Frustrating spins 1/2 on a ring of 8 with second-neighbour bonds

All 8 sites have spin s = 1/2. H = Σ J Sᵢ·Sⱼ over 16 bonds:
J = 1 on 1–2, 1–3, 1–7, 1–8, 3–5, 4–5, 5–6, 5–7
J = x on 2–3, 2–4, 2–8, 3–4, 4–6, 6–7, 6–8, 7–8
As x rises from 0, bound the first point x* at which the ground state's total spin changes.

Bounds are rounded outwards (lower ones down, upper ones up), and the intercepts and slopes of the states' lines are rounded up. Percentages come from the printed bounds.

Write H = A + xB. For x ≤ 0, Lieb–Mattis applies to the sublattices {1,5} and {2,3,4,6,7,8}, of spins 2×1/2 = 1 and 6×1/2 = 3, so S = 2. Let E be the lowest energy with S = 2, and F that of the other 4 sectors. Certified diagonalization (<0.1 s) gives, at x = 0:
S | multiplets | energy ≥ | slope ⟨B⟩ ≤
0 | 14 | −2.351 | −0.575
1 | 28 | −2.689 | 0.351
2 | 20 | −2.957 | 1.857
3 | 7 | −0.781 | 1.917
4 | 1 | 1.999 | 2.001

Split B into solvable pieces, with S(…) summing spins:
  0.5 S(2,3,4)² ≥ 0.5×(1/2)×(3/2) = 0.375; likewise S(6,7,8)²
  S₂·S₈ ≥ −(1/2)×(1/2 + 1) = −0.75; likewise S₄·S₆
Subtract the squares' s(s+1) terms, 3×0.75 = 2.25. So B ≥ 2×0.375 − 2×0.75 − 2.25 = −3. By Weyl, F ≥ −2.689 − 3x while E's state at x = 0 gives E ≤ −2.956 + 1.857x, so x* ≥ 0.267/4.857 ≥ 0.0549.

E and F are concave, so they lie above their chords and below their states' lines ⟨A⟩ + x⟨B⟩. The spin holds while one of E's lines is under F's chords, and has changed once one of F's lines is under E's chords. A coarse scan first finds the spin changed at x = 0.5, so start there.
x = 0.5: E ≥ −2.053 with line −2.922 + 1.739x, and F ≥ −3.112 (S = 0) with line −2.123 − 1.977x.
  −2.956 + 1.857x minus F's chord is −0.267 at 0 and 1.0845 at 0.5, so x* ≥ 0.5×0.267/1.3515 ≥ 0.098.
  S = 1's line from x = 0, −2.688 + 0.351x, minus E's chord is 0.269 at 0 and −0.4595 at 0.5, so x* ≤ 0.5×0.269/0.7285 ≤ 0.185.
x = 0.15: E ≥ −2.68 with line −2.954 + 1.833x, and F ≥ −2.639 (S = 1) with line −2.686 + 0.319x.
  [0, 0.15] is safe: at worst, at 0.15, −2.679 < −2.639.
  −2.954 + 1.833x minus F's chord is −0.04005 at 0.15 and 1.0745 at 0.5, so x* ≥ 0.15 + 0.35×0.04005/1.11455 ≥ 0.162.
  −2.686 + 0.319x minus E's chord is 0.04185 at 0.15 and −0.4735 at 0.5, so x* ≤ 0.15 + 0.35×0.04185/0.51535 ≤ 0.179.
x = 0.19: E ≥ −2.6068 with line −2.9533 + 1.8246x, and F ≥ −2.6259 (S = 1) with line −2.6843 + 0.3078x.
  −2.9533 + 1.8246x minus F's chord is −0.04061 at 0.15 and 0.019274 at 0.19, so x* ≥ 0.15 + 0.04×0.04061/0.059884 ≥ 0.1771.
  −2.6843 + 0.3078x minus E's chord is 0.04187 at 0.15 and −0.019018 at 0.19, so x* ≤ 0.15 + 0.04×0.04187/0.060888 ≤ 0.1776.

So 0.1771 ≤ x* ≤ 0.1776. The width is 0.28% of the lower end, and Weyl's bound reached 31% of that end. To first order in x, S = 1 would cross at (−2.689 + 2.957)/(1.857 − 0.351) ≈ 0.178. Classical spins start to cant near 0.167. Further diagonalization finds a ground state with S = 1 at x = 0.178; S = 0 at x = 0.5, 1, 1.5, 2, 3, 5 and 10.